Energy bounds for the spin-½ Ising–Heisenberg chain with bonds from the substitution A → AABB, B → AA

An infinite chain has spins Sₙ of length ½ (ħ = 1). A bond of type A adds 0.25 SᶻₙSᶻₙ₊₁ to H, and one of type B adds Sₙ·Sₙ₊₁. The letters are those of the infinite word that A → AABB, B → AA generates. Bound the ground-state energy per site, e.

Bounds are rounded outwards (lower ones down, upper ones up). Gaps come from the printed bounds.

The word begins AABBAABBAAAAAABBAABBAAAA. The letter counts transform by [[2, 2], [2, 0]], with leading eigenvalue 1 + √5, so A and B have frequencies (−1 + √5)/2 and (3 − √5)/2. Counting longer words in the substituted ones gives theirs likewise. Share each term equally among the windows of three spins that hold it. H is the sum of the windows' operators, so e is at least the mean of their lowest levels.

bonds | frequency | operator | lowest level
AA | (−5 + 3√5)/4 | 0.125 Sᶻ₁Sᶻ₂ + 0.125 Sᶻ₂Sᶻ₃ | −0.0625
AB | (3 − √5)/4 | 0.125 Sᶻ₁Sᶻ₂ + 0.5 S₂·S₃ | −(4 + √65)/32 ≈ −0.3769
BA | (3 − √5)/4 | 0.5 S₁·S₂ + 0.125 Sᶻ₂Sᶻ₃ | −(4 + √65)/32 ≈ −0.3769
BB | (3 − √5)/4 | 0.5 S₁·S₂ + 0.5 S₂·S₃ | −0.5

So e ≥ −0.2662.

On four spins equal shares give −0.2516. Shares may depend on the word, if they still add up along the chain. These optimized and rounded ones do better:

bonds | frequency | operator | lowest level
AAA | −2 + √5 | 0.25 Sᶻ₂Sᶻ₃ | −0.0625
AAB | (3 − √5)/4 | 0 | 0
ABB | (3 − √5)/4 | 0.25 Sᶻ₁Sᶻ₂ + 0.5 S₂·S₃ + 0.5 S₃·S₄ | −0.54494
BAA | (3 − √5)/4 | 0 | 0
BBA | (3 − √5)/4 | 0.5 S₁·S₂ + 0.5 S₂·S₃ + 0.25 Sᶻ₃Sᶻ₄ | −0.54494

So e ≥ −0.2230.

From above, cut the chain into blocks in symmetrized ground states, so that cut bonds average to zero. For example, open blocks have ground energies −0.063 for A, −0.750 for B, −0.188 for AAA, −0.816 for AAB and −1.043 for ABB. Optimized cuts give e ≤ −0.162 for blocks of up to 2 spins, −0.210 for 4, −0.2128 for 6, −0.2162 for 8, −0.2168 for 10, −0.2184 for 12 and −0.2185 for 14. With up to six, the main blocks are BBAAA (35% of the spins), AABBA (24%) and BBA (22%). After 6 substitutions A and B become blocks of 1344 and 832 spins that tile the chain with the frequencies of A and B. On them, matrix-product states of bond dimension 16 have energies of at most −297.84 and −185.42, so the mean energy over the mean length gives e ≤ −0.22195.

In the optimized lower bounds below, each window may pass to the next any operator on their common spins, which can beat the shares printed above. A gap is the distance to −0.22195, as a fraction of |e| ≈ 0.22195.

spins | words | equal shares | gap | optimized | gap | time
3 | 4 | −0.2662 | 20% | −0.2662 | 20% | 0.1 s
4 | 5 | −0.2516 | 13% | −0.22209 | 0.063% | 0.2 s
5 | 7 | −0.245 | 10% | −0.22209 | 0.063% | 0.6 s
6 | 9 | −0.240 | 8.1% | −0.22209 | 0.063% | 1 s
7 | 11 | −0.237 | 6.8% | −0.22209 | 0.063% | 11 s

Hence −0.22209 ≤ e ≤ −0.22195. The lower bound comes from the optimized windows of four spins in this table, by a separate certificate that is not printed.